Stability against breakup of charges (+2, −1, −1, −1) of masses (10, 10, 1, 1)

Four point charges move in continuous three-dimensional space, with H = Σ pᵢ²/2mᵢ + Σᵢ<ⱼ qᵢqⱼ/rᵢⱼ and ħ = 1. Particles 1 to 4 have charges +2, −1, −1, −1 and masses 10, 10, 1, 1. E is the bottom of the spectrum, at zero total momentum, with identical particles symmetric in space. Labels such as 12 name groups of particles. Is there a bound state, and by how much?

All bounds are rounded outwards (lower ones down, upper ones up), with T and the required −V rounded up. Percentages come from the printed numbers and, except the first trial function's, are rounded down.

By the HVZ theorem the continuum starts at the lowest breakup into two fragments. A trial energy proves binding only against lower bounds on those. A fragment with no attraction counts as 0, and a pair with attraction −g/r and ν = 1/mᵢ + 1/mⱼ has −g²/(2ν). Triples are bounded below by a verified local energy (Barta) or by their pairs. Upper bounds come from Gaussians or from their own breakups. Rounded outwards:
12: g = 2, ν = 0.2, energy −10
13, 14: g = 2, ν = 1.1, energy [−1.8182, −1.8181]
123, 124: [−10.5023, −10.4838], at least 4.8% below its pair 12
134: [−2.6351, −2.6300], at least 44% below its pair 13

The breakups, up to symmetry, are:
fragments | their charges | energy
123 + 4 | 0, −1 | [−10.5023, −10.4838]
12 + 34 | +1, −2 | −10
134 + 2 | 0, −1 | [−2.6351, −2.6300]
13 + 24 | +1, −2 | [−1.8182, −1.8181]
234 + 1 | −3, +2 | 0
The lowest is 123 + 4.

A first trial function is exp(−Σ aᵢⱼrᵢⱼ²), with a₁₂ = 28, a₁₃ = a₁₄ = 0.099 and the rest zero. Its kinetic energy is (3/2)Σaν ≈ (3/2)(28 × 0.2 + 2 × 0.099 × 1.1) ≈ 8.73. Each ⟨1/r⟩ is √(8/(πΩ)), where Ω is the pair's resistance in a network of conductances aᵢⱼ: Ω₁₂ = 0.03571, Ω₁₃ = Ω₁₄ = 10.10, Ω₂₃ = Ω₂₄ = 10.14, Ω₃₄ = 20.20. The potential energy is −2 × 8.445 − 4 × 0.5021 + 2 × 0.5011 + 0.3551 ≈ −17.54. The total, about −8.81, is 16% short of −10.5023.

Sums of such Gaussians, symmetrized and with every aᵢⱼ locally optimized as a random search adds terms, under a growing cap on their widths, give in ball arithmetic the upper bounds U. Margins are relative, and rounded down.
Gaussians | U | margin below −10.5023 | below −10.4838 (no proof) | seconds
1 | −8.90 | −15.3% | −15.2% | 0.04
3 | −10.36 | −1.36% | −1.19% | 0.1
8 | −10.47 | −0.308% | −0.132% | 0.3
20 | −10.5015 | −0.00762% | 0.168% | 1.0
60 | −10.5088 | 0.0618% | 0.238% | 2.6
200 | −10.5093 | 0.0666% | 0.243% | 11

U first passes −10.5023 with 60 Gaussians. The system is bound, by at least 0.00700. A separate splitting of H into triples gives E ≥ −10.567, so the binding energy is at most 0.0832.

In the last trial state (⟨1/r⟩ is rounded so as to raise the energy, and ⟨r⟩ is uncertified):
pairs | qᵢqⱼ | ⟨1/r⟩ | ⟨r⟩ | ⟨r⟩ of the pair alone
12 | −2 | 9.9887 | 0.150 | 0.150
13, 14 | −2 | 0.66119 | 2.85 | 0.825
23, 24 | +1 | 0.65296 | 2.85 | –
34 | +1 | 0.29775 | 4.62 | –
Its potential energy is thus V ≤ −21.018, and its kinetic energy is found to be T ≤ 50.122/m₁ + 49.971/m₂ + 0.25011/m₃ + 0.25011/m₄. For other masses the same state, best dilated, gives E ≤ −V²/(4T). That proves binding if it's below each breakup whose fragments don't have opposite charges, since a 1/r tail binds any that do. For a fragment of three or more, lighter particles keep the lower bound, and ones f times as heavy at worst multiply it by f. For example:
change | T | E ≤ | those breakups ≥ | verdict
m₁ × 0.995 | 10.535 | −10.483 | −10.503 (123 + 4) | undecided
m₁ × 1.005 | 10.485 | −10.533 | −10.555 (123 + 4) | undecided
m₂ × 0.995 | 10.535 | −10.483 | −10.503 (123 + 4) | undecided
m₂ × 1.005 | 10.485 | −10.533 | −10.555 (123 + 4) | undecided
m₃ × 0.995 | 10.511 | −10.507 | −10.503 (123 + 4) | bound
m₃ × 1.005 | 10.509 | −10.509 | −10.555 (123 + 4) | undecided
m₃ and m₄ × 0.995 | 10.513 | −10.505 | −10.503 (123 + 4) | bound
m₃ and m₄ × 1.005 | 10.508 | −10.510 | −10.555 (123 + 4) | undecided
At the original masses it's enough that −V ≥ 21.013 > √(4 × 10.510 × 10.5023). The repulsions add up to at most 1.604 and can only raise thresholds, so they could all be 0.31% stronger.

Suppose that only one level of the trial state's symmetry lay below ρ = −10.5023, which isn't proved. With the state's variance of 1.68 and ρ − U ≥ 0.00705, Temple's inequality would give E ≥ −10.509350 − 1.68/0.00705 ≥ −249, no better than −10.567. A further calculation, which weights the residual by the inverse kinetic energy (Lehmann and Goerisch), would give −10.5343. Without the hypothesis, this shows only that some level lies between that value and ρ.